Temple's bound for an excited level of H₆⁵⁺ as a piece of the face-centred cubic lattice

Nuclei 1–6, each of charge 1, are fixed at (0,1,0), (0,1,2), (1,0,0), (1,0,2), (1,1,1) and (2,2,1), in units of 2.5/√2. An electron in ℝ³, at distances r₁, …, r₆ from them, has H = −½Δ − 1/r₁ − … − 1/r₆ in atomic units. We enclose the lowest level E that transforms like z under C₂v, about the centroid, from a trial function's mean ⟨H⟩ and variance σ².

Bounds are rounded outwards (lower ones down, upper ones up), and gaps come from the printed numbers. Each basis's ⟨H⟩ and Eckart's numerator are rounded up, and ρ and Eckart's denominator down.

The point group C₂v makes the sites within {1–4} equivalent. The distances, which the sums use unrounded, are
site | to 1 | to 2 | to 3 | to 4 | to 5 | to 6 | others' charge/distance, summed
1 | 0 | 3.54 | 2.5 | 4.33 | 2.5 | 4.33 | 1.54
5 | 2.5 | 2.5 | 2.5 | 2.5 | 0 | 2.5 | 2.00
6 | 4.33 | 4.33 | 4.33 | 4.33 | 2.5 | 0 | 1.32

All trial functions below have E's symmetry. If ρ is at most the next level of that symmetry, then ⟨(H−E)(H−ρ)⟩ ≥ 0, so E ≥ ⟨H⟩ − σ²/(ρ − ⟨H⟩) once ⟨H⟩ < ρ. Birman–Schwinger with N Sturmian shells on each of the 6 sites and a bounded tail certifies these floors under the first three such levels:
N | lowest | second | third | time
2 | −3.58 | −2.53 | −2.41 | 40 ms
4 | −2.30 | −1.56 | −1.35 | 40 ms
6 | −2.16 | −1.44 | −1.19 | 90 ms
8 | −2.13 | −1.43 | −1.18 | 0.2 s
12 | −2.12 | −1.43 | −1.17 | 3.0 s
13 | −2.119 | −1.421 | −1.170 | 7.4 s
So take ρ = −1.43.

As a first trial function u, add up
2e^(−0.15rᵢ²) + 10e^(−0.8rᵢ²) + 4e^(−5rᵢ²) for i = 1,3, and its negative for i = 2,4.
With T = −½Δ and V = T − H, normalized u has ⟨T⟩ = 0.749, ⟨V⟩ = 2.761, ‖Tu‖² = 1.593, 2⟨Tu,Vu⟩ = 6.094 and ⟨V²⟩ = 8.966. So ⟨H⟩ is in [−2.012, −2.011] and σ² = ‖Hu‖² − ⟨H⟩² ≈ 1.593 − 6.094 + 8.966 − 4.046, from unrounded integrals, is at most 0.419, which gives E ≥ −2.012 − 0.419/0.581 ≥ −2.74.

Now give each site Gaussians with exponents 0.015×2.5ʲ, j = 0–32 for s, 0–16 for p, 0–7 for d and 2–5 for f, and keep their combinations of that symmetry; the interval integrals take 18 s. Temple uses the Ritz vector, and Lehmann's bound is Temple's maximized over the basis, which grows in j or in angular momentum, whichever gives the smaller σ². The split is the percentage of σ² within 0.1 of a site, from 0.1 to 1, and beyond 1 (uncertified).
basis | size | ⟨H⟩ | σ² ≤ | split | Temple | Lehmann | its gap/(−E)
s, j≤4 | 5 | −2.009 | 0.475 | 35/49/16 | −2.83 | −2.67 | 31%
s, j≤7 | 8 | −2.045 | 0.288 | 66/17/17 | −2.52 | −2.43 | 18%
s, j≤11 | 12 | −2.046 | 0.116 | 36/21/43 | −2.24 | −2.22 | 8.2%
sp, j≤11 | 72 | −2.1138 | 0.0418 | 86/5/9 | −2.175 | −2.155 | 1.9%
sp, j≤16 | 102 | −2.1138 | 0.00965 | 40/21/39 | −2.128 | −2.125 | 0.53%
spd, j≤16 | 158 | −2.11524 | 0.00389 | 94/2/4 | −2.1210 | −2.1205 | 0.25%
spd, j≤21 | 163 | −2.115247 | 0.000623 | 61/10/29 | −2.11616 | −2.11609 | 0.040%
spd, j≤26 | 168 | −2.115247 | 0.000286 | 15/22/63 | −2.11567 | −2.11561 | 0.017%
spdf, j≤26 | 212 | −2.1152842 | 6.61×10⁻⁵ | 58/15/27 | −2.115381 | −2.115370 | 0.0041%
spdf, j≤32 | 218 | −2.1152842 | 3.12×10⁻⁵ | 11/31/58 | −2.115330 | −2.115319 | 0.0016%
In the last row Temple's bound is 3.12×10⁻⁵/0.685 ≈ 4.6×10⁻⁵ under ⟨H⟩, and beats the Sturmian floor −2.119.

Raising the top exponent from 34925 to 3.4×10⁶ divides σ² by 6.2 and lifts Temple's bound by 0.0048, while the unrounded ⟨H⟩ moves by 4×10⁻⁹. In the row sp, j≤11, Lehmann's vector cuts Temple's error, measured from −2.1152842, 1.5-fold although only 68% of it is the wanted state; 32% is the last row's second Ritz state, at −1.42.

Leaving out some of the 218 functions moves the two unrounded bounds as follows:
left out | ⟨H⟩ rises by | Lehmann falls by
j>11 | 3.7×10⁻⁶ | 0.029
exponents up to 0.0375 | 4.3×10⁻⁸ | 5.7×10⁻⁷
p | 0.0055 | 0.011
d | 0.00096 | 0.0037
f | 3.7×10⁻⁵ | 0.00024
those on {1–4} | 0.071 | 0.17
those on {5} | 0.00065 | 0.0029
those on {6} | 7.0×10⁻⁶ | 3.1×10⁻⁵

The second level's floor from N = 2, −2.53, is under E itself and can't serve as ρ. With ρ = −1.56 from N = 4, Temple's last gap would be 5.6×10⁻⁵ in place of 4.6×10⁻⁵. Lehmann's method with two levels under ρ = −1.17 gives E ≥ −2.115309. Its floor for the second level of this symmetry, with the second Ritz value, puts that level in [−1.42015, −1.41998], which is [0.69513, 0.69533] above E. By Eckart's inequality, at most (⟨H⟩ − E)/(ρ − E) ≤ 2.5×10⁻⁵/0.685 ≤ 3.7×10⁻⁵ of the last Ritz vector's squared norm lies outside the true state. Altogether −2.115309 ≤ E ≤ −2.1152842.